The bottom of a frustrated band on an infinite decorated chain of three sites per cell

The operator cᵢ† puts a particle on site i. H is the sum of h over all shifts of the site numbers by multiples of 3. Enclose the lowest one-particle energy E₀ for
  (a) h = (−c₁†c₂ + c₂†c₃ + c₂†c₆ + 2c₃†c₄ + 2c₃†c₆ + h.c.) + 2c₁†c₁ + 2c₂†c₂ + c₃†c₃
  (b) h = (−c₁†c₂ − c₂†c₃ + c₂†c₆ − 2c₃†c₄ + c₃†c₆ + h.c.) + c₁†c₁
  (c) h = (−c₁†c₂ + 2c₂†c₃ − 2c₂†c₆ + 2c₃†c₄ − 2c₃†c₆ + h.c.) − c₂†c₂
  (d) h = (c₁†c₂ + c₂†c₃ − c₂†c₆ − c₃†c₄ − c₃†c₆ + h.c.) − c₁†c₁ − c₂†c₂

Bounds are rounded outwards (lower ones down, upper ones up). Percentages come from the rounded numbers as printed.

(a) For amplitudes that gain a phase z = exp(ik) per cell, H becomes
  [2, −1, 2z⁻¹]
  [−1, 2, 1 + z]
  [2z, 1 + z⁻¹, 1 + 2z + 2z⁻¹]
Making every hopping negative can only lower E₀, as replacing ψ by |ψ| shows. The least ratio Hψ/ψ of any positive ψ is then a lower bound (Barta). With all hoppings negative and z = 1, (3, 3, 8) goes to (−13, −13, −36), so E₀ ≥ −9/2 = −4.5.

With the true signs, and x = cos k in [−1, 1], the leading minors of H + 3.8 are
  5.8
  32.64
  −8x² + 114.96x + 125.872 ≥ 2.912, least at x = −1
The last is never negative and the others are positive, so by Sylvester's criterion E₀ ≥ −3.8. But det(H + 3.7) = −8x² + 110.56x + 117.803 is −0.757 at x = −1, so a level lies below −3.7.

Hence −3.8 ≤ E₀ ≤ −3.7, a gap of 1.9% of the upper bound's depth below the spectrum's mean (at 5/3). Numerically (uncertified) E₀ ≈ −3.7212, so the lower bound has 79% of the slack.

(b) Now H(z) is
  [1, −1, −2z⁻¹]
  [−1, 0, −1 + z]
  [−2z, −1 + z⁻¹, z + z⁻¹]
With all hoppings negative and z = 1, (4, 5, 8) goes to (−17, −20, −34), so E₀ ≥ −17/4 = −4.25.

With the true signs, the leading minors of H + 3.6 are
  4.6
  15.56
  8x² + 36.32x + 28.416 ≥ 0.096, least at x = −1
So E₀ ≥ −3.6. But det(H + 3.5) = 8x² + 34.5x + 24.625 is −1.875 at x = −1, so a level lies below −3.5.

Hence −3.6 ≤ E₀ ≤ −3.5, a gap of 2.6% of the upper bound's depth below the spectrum's mean (at 1/3). Numerically E₀ ≈ −3.5953, so the upper bound has 95% of the slack.

(c) Now H(z) is
  [0, −1, 2z⁻¹]
  [−1, −1, 2 − 2z]
  [2z, 2 − 2z⁻¹, −2z − 2z⁻¹]
With all hoppings negative and z = 1, (4, 6, 9) goes to (−24, −46, −68), so E₀ ≥ −23/3 ≥ −7.67.

With the true signs, the leading minors of H + 4.9 are
  4.9
  18.11
  16x² − 41.24x + 25.939 ≥ 0.699, least at x = 1
So E₀ ≥ −4.9. But det(H + 4.8) = 16x² − 38.56x + 21.152 is −1.408 at x = 1, so a level lies below −4.8.

Hence −4.9 ≤ E₀ ≤ −4.8, a gap of 2.2% of the upper bound's depth below the spectrum's mean (at −1/3). Numerically E₀ ≈ −4.8678, so the upper bound has 68% of the slack.

(d) Now H(z) is
  [−1, 1, −z⁻¹]
  [1, −1, 1 − z]
  [−z, 1 − z⁻¹, −z − z⁻¹]
With all hoppings negative and z = 1, (3, 4, 5) goes to (−12, −17, −21), so E₀ ≥ −17/4 = −4.25.

With the true signs, the leading minors of H + 3 are
  2
  3
  4x² − 4x + 1 ≥ 0, least at x = 0.5
So E₀ ≥ −3. The determinant reaches 0. The bounds meet, so E₀ = −3.